An off-centre donor in a flat parabolic dot

The confinement has ω_x = 0.25 and ω_y = 0.25. In effective atomic units and without spin, H = ½p² + 0.03125(x − 3)² + 0.03125y² − 1/r. Enclose E, the lowest level with odd parity under y → −y, in the 2D continuum.

Bounds, including intermediate ones, are rounded outwards (lower ones down, upper ones up). Gaps and percentages come from the printed numbers.

Expanded, H = H₀ − 1/r with H₀ = ½p² + 0.03125r² − 0.1875x + 9/32. Its normal modes have Ω = 0.25 along x; Ω = 0.25 along y, with one quantum of 0.25 for the odd parity. So its spectrum in the sector starts at E₀ = 0.5.

Dropping the harmonic terms leaves the Coulomb level n = 3/2, so E ≥ −2/9. Giving 0.345p² to the attraction puts its level n = 3/2 at −(2/9)/0.69. Then H₀ − 0.345p² starts at 0.5·√0.31 ≥ 0.2783. Together, E ≥ −0.0438. From above, the trial function r e^(−λr) with n, abs(m) = 3/2, 1 has ⟨H⟩ = 0.5λ² − (2/3)λ + 9/32 + (5/32)/λ², and λ = 0.99 gives E ≤ 0.2708.

To prove E ≥ ε, show that H − ε has no negative eigenvalue. For a share t of the kinetic energy, write H − ε = [t(p² + λ²)/2 − 1/r] + W. The bracket is diagonal in the Sturmians, which are Coulomb functions with the common exponent λ and ⟨1/r⟩ = 1. Its entries are tλn − 1, with n = radial nodes + |m| + ½, so only the first few are negative. If W ≥ 0, then W ≥ WP(PWP)⁻¹PW for any projector P (Aronszajn), and with P on a few Sturmians that leaves a finite matrix. For one function φ, with w = ⟨s, Wφ⟩ on each Sturmian s, the determinant changes sign, so that one negative eigenvalue is lifted, if ⟨φ, Wφ⟩ + Σw²/(tλn − 1) < 0. Sturmians left out of a table have w = 0.

Take t = 0.41, λ = 1.2 and ε = 0.088. Then H₀ − 0.205p² starts at 0.5·√0.59 ≥ 0.38405. That is at least ε + tλ²/2 = 0.3832, so W ≥ 0. For the single Sturmian φ with n, abs(m) = 3/2, 1,
  Wφ = [1.062/r − 0.52675 + 0.03125r² − 0.1875x]φ.
The table has each operator's element between s and φ at λ = 1. By scaling, w is their sum with the weights −0.52675/1.2 ≈ −0.43896, 0.03125/1.2³ ≈ 0.018084 and −0.1875/1.2² ≈ −0.13021, plus 1.062 for s = φ.
s (n, abs(m)) | overlap | r² | x | w | tλn − 1 | w²/(tλn − 1)
3/2, 1 | 3/2 | 15/2 | 0 | 0.5392 | −0.262 | −1.110
5/2, 1 | −√3/2 | −15√3/2 | 0 | 0.1452 | 0.23 | 0.09167
5/2, 2 | 0 | 0 | 5√3/4 | −0.2819 | 0.23 | 0.3455
7/2, 1 | 0 | 15√6/4 | 0 | 0.1661 | 0.722 | 0.03821
7/2, 2 | 0 | 0 | −√15/4 | 0.1261 | 0.722 | 0.02202
9/2, 1 | 0 | −3√10/4 | 0 | −0.04289 | 1.214 | 0.0015
The last column and ⟨φ, Wφ⟩ = 0.5392 add up to −0.072 < 0. That lifts the bracket's only negative entry, so E ≥ 0.088.

A mixture φ = Σ c·s does better, at t = 0.41, λ = 1.1 and ε = 0.131. Then H₀ − 0.205p² starts at 0.5·√0.59 ≥ 0.38405. That covers ε + tλ²/2 = 0.37905. With ⟨X⟩ for ⟨s, Xφ⟩ at λ = 1.1,
  w = ⟨s, Wφ⟩ = 0.649·n·c − 0.45475⟨1⟩ + 0.03125⟨r²⟩ − 0.1875⟨x⟩.
s (n, abs(m)) | c | ⟨1⟩ | ⟨r²⟩ | ⟨x⟩ | w | tλn − 1 | w²/(tλn − 1)
3/2, 1 | 20 | 29.635 | 135.08 | 10.736 | 8.202 | −0.3235 | −208.0
5/2, 1 | −3 | −21.2784 | −243.860 | −18.5950 | 0.6748 | 0.1275 | 3.571
5/2, 2 | 6 | 13.636 | 118.33 | 46.853 | −1.553 | 0.1275 | 18.92
7/2, 1 | −1 | 0.67513 | 166.72 | 13.149 | 0.1660 | 0.5785 | 0.048
7/2, 2 | 0 | −6.0984 | −158.76 | −26.932 | 2.862 | 0.5785 | 14.16
7/2, 3 | 1 | 3.1818 | 47.333 | 23.765 | −2.152 | 0.5785 | 8.005
9/2, 1 | 0 | 1.7604 | −13.156 | −3.3950 | −0.5751 | 1.0295 | 0.32
9/2, 2 | 0 | 0 | 91.66 | 0.5135 | 2.768 | 1.0295 | 7.442
9/2, 3 | 0 | −1.2026 | −53.670 | −8.9823 | 0.5539 | 1.0295 | 0.30
9/2, 4 | 0 | 0 | 0 | 6.958 | −1.305 | 1.0295 | 1.654
11/2, 1 | 0 | 0 | −32.99 | 0 | −1.031 | 1.4805 | 0.72
11/2, 2 | 0 | 0 | −20.002 | 1.9235 | −0.9857 | 1.4805 | 0.66
11/2, 3 | 0 | 0 | 26.835 | 0 | 0.8386 | 1.4805 | 0.48
11/2, 4 | 0 | 0 | 0 | −2.319 | 0.4348 | 1.4805 | 0.13
13/2, 1 | 0 | 0 | 10.54 | 0 | 0.3294 | 1.9315 | 0.056
13/2, 3 | 0 | 0 | −5.164 | 0 | −0.1614 | 1.9315 | 0.013
Here Σ cw = 150.4 and the last column sums to −151.5. Their total is negative, so E ≥ 0.131.

Now P takes all Sturmians with n ≤ N. The upper bound is Rayleigh–Ritz's in the same shells, with its own λ, and both are checked in interval arithmetic.
N | functions | λ | t | lower | upper | gap/binding | seconds, given λ
3/2 | 1 | 1.2 | 0.41 | 0.088 | 0.28 | 0.53 | 0.02
5/2 | 3 | 1 | 0.476 | 0.122 | 0.177 | 0.15 | 0.02
7/2 | 6 | 1.4 | 0.292 | 0.1340 | 0.150 | 0.044 | 0.02
11/2 | 15 | 1.4 | 0.289 | 0.13827 | 0.13946 | 0.0033 | 0.02
15/2 | 28 | 1.4 | 0.2888 | 0.138570 | 0.138657 | 2.4e-4 | 0.03
21/2 | 55 | 1.4 | 0.2888 | 0.1385936 | 0.1385963 | 7.5e-6 | 0.06
29/2 | 105 | 2.5 | 0.1068 | 0.138595213 | 0.138595246 | 9.1e-8 | 0.1
The binding energy obeys 0.361404754 ≤ E₀ − E ≤ 0.361404787, and relative gaps use its lower end. The earlier lower bounds fall short of the best upper one by 99.8% (free atom), 50% (shared kinetic energy), 14% (one-function projection) and 2.1% (mixture).

Perturbation theory from −2/9 adds 81/128 at first order, and −0.8829 (|m| = 1) and −0.6118 (|m| = 2) at second order. Its total, −1.08, is below the best lower bound by 337% of the binding energy.

Keeping only the lowest angular momenta, at N = 15/2 and the same λ, with t searched afresh:
max abs(m) | its weight in ψ at N = 29/2 (uncertified) | lower | upper
1 | 0.7054 | 0.085 | 0.26
2 | 0.2411 | 0.1330 | 0.165
3 | 0.0463 | 0.13806 | 0.1437
4 | 0.0064 | 0.138535 | 0.13940
5 | 7.0e-4 | 0.138567 | 0.13874

The best Ritz function's moments (uncertified), with the first trial's in brackets, are ⟨1/r⟩ ≈ 0.482 (0.660), ⟨x²⟩ ≈ 4.11 (1.28), ⟨y²⟩ ≈ 4.19 (3.83) and ⟨x⟩ ≈ 1.49 (0).

Other levels, bounded the same way:
sector | level | lower | upper | level − E ≥ | ≤
even in y | 1 | −1.70992 | −1.70991 | −1.84852 | −1.84850

Varying a factor on the confining frequencies:
factor | E₀ | binding at least | at most
0.3 | 0.15 | 0.32251 | 0.32252
0.7 | 0.35 | 0.36205 | 0.36207
1 | 0.5 | 0.36140 | 0.36141
1.4 | 0.7 | 0.35042 | 0.35043
So the binding energy isn't monotonic in it.